Anticommuting sets for a compass model on two tetrahedra that share an edge

Each site has a spin ½ with Pauli matrices X, Y, Z, and a string is a product of these. Enclose the lowest eigenvalue E₀ of
  (a) H = −X₁X₂ − Z₁Z₃ − Z₁Z₄ − Y₂Y₃ − Z₂Z₄ − Y₃Y₄ − Z₃Z₅ − X₃X₆ − X₄X₅ − X₄X₆ − Y₅Y₆
  (b) H = 3X₁X₂ − Z₁Z₃ − Y₁Y₄ − Y₂Y₃ − X₂X₄ + Z₃Z₄ − X₃X₅ − Y₃Y₆ − Y₄Y₅ − X₄X₆ + 3Z₅Z₆

Bounds are rounded outwards (lower ones down, upper ones up). Percentages come from the rounded numbers as printed.

(a) Giving each term its own lowest eigenvalue, E₀ ≥ −11. These terms anticommute:
  X₁X₂ with Z₁Z₃, Z₁Z₄, Y₂Y₃, Z₂Z₄
  Z₁Z₃ with Y₂Y₃, Y₃Y₄, X₃X₆
  Z₁Z₄ with Y₃Y₄, X₄X₅, X₄X₆
  Y₂Y₃ with Z₂Z₄, Z₃Z₅, X₃X₆
  Z₂Z₄ with Y₃Y₄, X₄X₅, X₄X₆
  Y₃Y₄ with Z₃Z₅, X₃X₆, X₄X₅, X₄X₆
  Z₃Z₅ with X₃X₆, X₄X₅, Y₅Y₆
  X₃X₆ with Y₅Y₆
  X₄X₅ with Y₅Y₆
  X₄X₆ with Y₅Y₆
A sum Σ aP of mutually anticommuting strings squares to Σ a², so it is at least −√(Σ a²). Splitting the terms into such groups,
  −X₁X₂ − Z₁Z₃ − Y₂Y₃ ≥ −√(1 + 1 + 1) = −√3
  −Z₁Z₄ − Y₃Y₄ − X₄X₅ ≥ −√(1 + 1 + 1) = −√3
  −Z₂Z₄ − X₄X₆ ≥ −√(1 + 1) = −√2
  −Z₃Z₅ − X₃X₆ − Y₅Y₆ ≥ −√(1 + 1 + 1) = −√3
and E₀ ≥ −√2 − 3√3 ≥ −6.6104.

Putting a = ⟨P⟩ gives Σ⟨P⟩² ≤ 1 on any such set. These inequalities can be added with weights, even where the sets overlap. The weighted sets
  1 × {X₁X₂, Z₁Z₃, Y₂Y₃}
  1 × {X₁X₂, Y₂Y₃, Z₂Z₄}
  1 × {Z₁Z₄, Y₃Y₄, X₄X₅}
  1 × {Z₁Z₃, Y₂Y₃, X₃X₆}
  1 × {Z₁Z₄, Y₃Y₄, X₄X₆}
  1 × {Z₂Z₄, Y₃Y₄, X₄X₆}
  1 × {Z₃Z₅, X₄X₅, Y₅Y₆}
  1 × {Z₃Z₅, X₃X₆, Y₅Y₆}
add up to 2⟨X₁X₂⟩² + 2⟨Z₁Z₃⟩² + 2⟨Z₁Z₄⟩² + 3⟨Y₂Y₃⟩² + 2⟨Z₂Z₄⟩² + 3⟨Y₃Y₄⟩² + 2⟨Z₃Z₅⟩² + 2⟨X₃X₆⟩² + 2⟨X₄X₅⟩² + 2⟨X₄X₆⟩² + 2⟨Y₅Y₆⟩² ≤ 8. By Cauchy–Schwarz, with each squared coupling divided by its coefficient in that sum,
  ⟨H⟩² ≤ 8·(1/2 + 1/2 + 1/2 + 1/3 + 1/2 + 1/3 + 1/2 + 1/2 + 1/2 + 1/2 + 1/2) = 124/3,
so E₀ ≥ −2√93/3 ≥ −6.4292.

For an upper bound, start from the uniform mixture with Z₁Z₃ = Z₁Z₄ = Z₂Z₄ = Z₃Z₅ = 1. With c = cos θ and s = sin θ, U = exp(iθG/2) has U†PU = cP + i·sPG if P anticommutes with G. Apply U in turn for
  G = Z₃X₅Y₆, c₁ = 21/29, s₁ = 20/29
  G = Z₁Y₃X₆, c₂ = 12/13, s₂ = −5/13
  G = Z₂Y₄X₆, c₃ = 12/13, s₃ = −5/13
  G = Z₁Y₂X₃, c₄ = 12/13, s₄ = 5/13
Only products of the fixed strings have nonzero means in the starting state, so ⟨X₁X₂⟩ = ⟨Y₃Y₄⟩ = ⟨X₄X₅⟩ = 0, ⟨Z₁Z₃⟩ = c₂c₄ = 144/169, ⟨Z₁Z₄⟩ = c₃ = 12/13, ⟨Y₂Y₃⟩ = c₂s₄ = 60/169, ⟨Z₂Z₄⟩ = c₃c₄ = 144/169, ⟨Z₃Z₅⟩ = c₁c₂c₄ = 3024/4901, ⟨X₃X₆⟩ = −s₂ = 5/13, ⟨X₄X₆⟩ = −s₃ = 5/13, ⟨Y₅Y₆⟩ = s₁c₂c₃ = 2880/4901. This gives ⟨H⟩ = −144/169 − 12/13 − 60/169 − 144/169 − 3024/4901 − 5/13 − 5/13 − 2880/4901 ≤ −4.9561.

Hence −6.4292 ≤ E₀ ≤ −4.9561, a gap of 30% of the trial energy's depth below the spectrum's mean (at 0). Numerically (uncertified) E₀ ≈ −5.7568, so the upper bound has 54% of the slack. In the numerical ground state the sets have Σ⟨P⟩² ≈ 0.84, 0.80, 0.82, 0.92, 0.88, 0.84, 0.83, 0.76. Equality in the bound would need, among other things, ⟨Y₃Y₄⟩ ≈ 0.41, ⟨Z₃Z₅⟩ ≈ 0.62 and ⟨X₁X₂⟩ ≈ 0.62, where that state has 0.15, 0.44 and 0.47.

(b) Term by term, E₀ ≥ −15. These terms anticommute:
  X₁X₂ with Z₁Z₃, Y₁Y₄, Y₂Y₃
  Z₁Z₃ with Y₁Y₄, Y₂Y₃, X₃X₅, Y₃Y₆
  Y₁Y₄ with X₂X₄, Z₃Z₄, X₄X₆
  Y₂Y₃ with X₂X₄, Z₃Z₄, X₃X₅
  X₂X₄ with Z₃Z₄, Y₄Y₅
  Z₃Z₄ with X₃X₅, Y₃Y₆, Y₄Y₅, X₄X₆
  X₃X₅ with Y₃Y₆, Y₄Y₅, Z₅Z₆
  Y₃Y₆ with X₄X₆, Z₅Z₆
  Y₄Y₅ with X₄X₆, Z₅Z₆
  X₄X₆ with Z₅Z₆
Grouping the terms,
  3X₁X₂ − Z₁Z₃ − Y₂Y₃ ≥ −√(9 + 1 + 1) = −√11
  −X₂X₄ + Z₃Z₄ − Y₁Y₄ ≥ −√(1 + 1 + 1) = −√3
  −X₃X₅ − Y₄Y₅ ≥ −√(1 + 1) = −√2
  −X₄X₆ + 3Z₅Z₆ − Y₃Y₆ ≥ −√(1 + 9 + 1) = −√11
and E₀ ≥ −√2 − √3 − 2√11 ≥ −9.7796.

The weighted sets
  7 × {X₁X₂, Z₁Z₃, Y₂Y₃}
  4 × {X₁X₂, Z₁Z₃, Y₁Y₄}
  3 × {Y₁Y₄, X₂X₄, Z₃Z₄}
  2 × {X₂X₄, Z₃Z₄, Y₄Y₅}
  5 × {Y₄Y₅, X₄X₆, Z₅Z₆}
  6 × {X₃X₅, Y₃Y₆, Z₅Z₆}
  1 × {Y₃Y₆, X₄X₆, Z₅Z₆}
add up to 11⟨X₁X₂⟩² + 11⟨Z₁Z₃⟩² + 7⟨Y₁Y₄⟩² + 7⟨Y₂Y₃⟩² + 5⟨X₂X₄⟩² + 5⟨Z₃Z₄⟩² + 6⟨X₃X₅⟩² + 7⟨Y₃Y₆⟩² + 7⟨Y₄Y₅⟩² + 6⟨X₄X₆⟩² + 12⟨Z₅Z₆⟩² ≤ 28. By Cauchy–Schwarz,
  ⟨H⟩² ≤ 28·(9/11 + 1/11 + 1/7 + 1/7 + 1/5 + 1/5 + 1/6 + 1/7 + 1/7 + 1/6 + 9/12) = 13693/165,
so E₀ ≥ −9.1098.

For an upper bound, take these blocks side by side (unnormalized, with Z = 1 on ↑):
  5|↑↑↑⟩ + 2|↑↑↓⟩ + 5|↑↓↑⟩ + 2|↑↓↓⟩ − 6|↓↑↑⟩ − 4|↓↑↓⟩ − 6|↓↓↑⟩ − 4|↓↓↓⟩ on sites 1, 2 and 4, with ⟨Z₁⟩ = −23/81, ⟨Y₂⟩ = ⟨Y₄⟩ = 0, ⟨X₄⟩ = ⟨X₂X₄⟩ = 68/81, ⟨Z₄⟩ = 41/81, ⟨X₁X₂⟩ = −76/81, ⟨Y₁Y₄⟩ = 16/81
  |↑↑↑⟩ + |↑↑↓⟩ + |↑↓↓⟩ + |↓↑↓⟩ + 7|↓↓↑⟩ + |↓↓↓⟩ on sites 3, 5 and 6, with ⟨Y₃⟩ = ⟨Y₅⟩ = 0, ⟨Z₃⟩ = ⟨Z₅Z₆⟩ = −8/9, ⟨X₆⟩ = 8/27, ⟨X₃X₅⟩ = 1/3, ⟨Y₃Y₆⟩ = 2/9
A term's mean is the product of its parts' means in the blocks. This gives ⟨H⟩ = 3·(−76/81) − (−23/81)·(−8/9) − 16/81 − 68/81 + (−8/9)·(41/81) − 1/3 − 2/9 − (68/81)·(8/27) + 3·(−8/9) ≤ −8.0251.

Hence −9.1098 ≤ E₀ ≤ −8.0251, a gap of 14% of the trial energy's depth below the spectrum's mean (at 0). Numerically E₀ ≈ −8.8249, so the upper bound has 74% of the slack.